Symmetry sectors of the t–J model on an open chain of four sites

The bonds ⟨ij⟩ are 1–2, 2–3, 3–4. N electrons, at most one to a site, hop with amplitude −t and interact by Σ J(Sᵢ·Sⱼ − nᵢnⱼ/4). Enclose the lowest eigenvalue E₀, and find its symmetry, for
  (a) N = 3; t = 1 on 2–3 and 3 elsewhere; J = 2
  (b) N = 3; t = 1; J = 2

Bounds are rounded outwards (lower ones down, upper ones up), and the distance from E₀ to the levels of any other sector is rounded down.

(a) Label an empty site 0, and order the creation operators by site, ↑ before ↓. A symmetry relabels them, and reordering gives a sign. Take Sᶻ = 1/2, which every multiplet has. Split the 12 states by their sign under the site swap (1 4)(2 3). In a sector, the amplitudes of a few configurations fix the rest, and each row below gives Hψ at one of them.

Sector (+), on ↑↑↓0, ↑↑0↓, ↑↓↑0, ↑↓0↑, ↑0↑↓, ↓↑↑0: [[−1, −3, 1, 0, 0, 0], [−3, 0, 0, 0, −1, 0], [1, 0, −2, −3, 0, 1], [0, 0, −3, 0, −1, 0], [0, −1, 0, −1, −1, 3], [0, 0, 1, 0, 3, −1]]. Its characteristic polynomial is x⁶ + 5x⁵ − 22x⁴ − 95x³ + 165x² + 378x − 486 = (x² − x − 9)(x² + 2x − 9)(x² + 4x − 6). The factor x² + 4x − 6 first vanishes at −2 − √10 ≈ −5.16, x² + 2x − 9 first vanishes at −1 − √10 ≈ −4.16 and x² − x − 9 first vanishes at 1/2 − √37/2 ≈ −2.54. The lowest root is −2 − √10 ≈ −5.1623.

Sector (−), on ↑↑↓0, ↑↑0↓, ↑↓↑0, ↑↓0↑, ↑0↑↓, ↓↑↑0: [[−1, −3, 1, 0, 0, 0], [−3, 0, 0, 0, −1, 0], [1, 0, −2, −3, 0, 1], [0, 0, −3, −2, 1, 0], [0, −1, 0, 1, −1, −3], [0, 0, 1, 0, −3, −1]]. Its polynomial is x⁶ + 7x⁵ − 12x⁴ − 119x³ + 37x² + 516x − 108 = (x² + x − 9)(x⁴ + 6x³ − 9x² − 56x + 12). At x = −5.84 − u, x⁴ + 6x³ − 9x² − 56x + 12 is u⁴ + 17.36u³ + 90.5136u² + 133.68…u + 0.221…, which has no zero for u ≥ 0, and at x = −5.83 it has the other sign, about −1.11. The factor x² + x − 9 first vanishes at −1/2 − √37/2 ≈ −3.54. So the lowest root lies between −5.84 and −5.83.

So −5.84 ≤ E₀ ≤ −5.83, in sector (−). Every level of the other sector is at least 0.66 higher. A bound from the fully symmetric sector alone would have been false.

(b) Split the 12 states by their sign under the site swap (1 4)(2 3).

Sector (+), on ↑↑↓0, ↑↑0↓, ↑↓↑0, ↑↓0↑, ↑0↑↓, ↓↑↑0: [[−1, −1, 1, 0, 0, 0], [−1, 0, 0, 0, −1, 0], [1, 0, −2, −1, 0, 1], [0, 0, −1, 0, −1, 0], [0, −1, 0, −1, −1, 1], [0, 0, 1, 0, 1, −1]]. Its polynomial is x⁶ + 5x⁵ + 2x⁴ − 15x³ − 11x² + 2x + 2 = (x² − x − 1)(x² + 2x − 1)(x² + 4x + 2). The factor x² + 4x + 2 first vanishes at −2 − √2 ≈ −3.41, x² + 2x − 1 first vanishes at −1 − √2 ≈ −2.41 and x² − x − 1 first vanishes at 1/2 − √5/2 ≈ −0.62. The lowest root is −2 − √2 ≈ −3.4142.

Sector (−), on ↑↑↓0, ↑↑0↓, ↑↓↑0, ↑↓0↑, ↑0↑↓, ↓↑↑0: [[−1, −1, 1, 0, 0, 0], [−1, 0, 0, 0, −1, 0], [1, 0, −2, −1, 0, 1], [0, 0, −1, −2, 1, 0], [0, −1, 0, 1, −1, −1], [0, 0, 1, 0, −1, −1]]. Its polynomial is x⁶ + 7x⁵ + 12x⁴ − 7x³ − 27x² − 4x + 12 = (x + 2)(x² + x − 1)(x³ + 4x² − x − 6). At x = −3.86 − u, x³ + 4x² − x − 6 is −(u³ + 7.58u² + 12.8188u + 0.0540…), and at x = −3.85 it is about 0.073. The factor x + 2 vanishes at −2 and x² + x − 1 first vanishes at −1/2 − √5/2 ≈ −1.62. So the lowest root lies between −3.86 and −3.85.

So −3.86 ≤ E₀ ≤ −3.85, in sector (−). Every level of the other sector is at least 0.43 higher. A bound from the fully symmetric sector alone would have been false.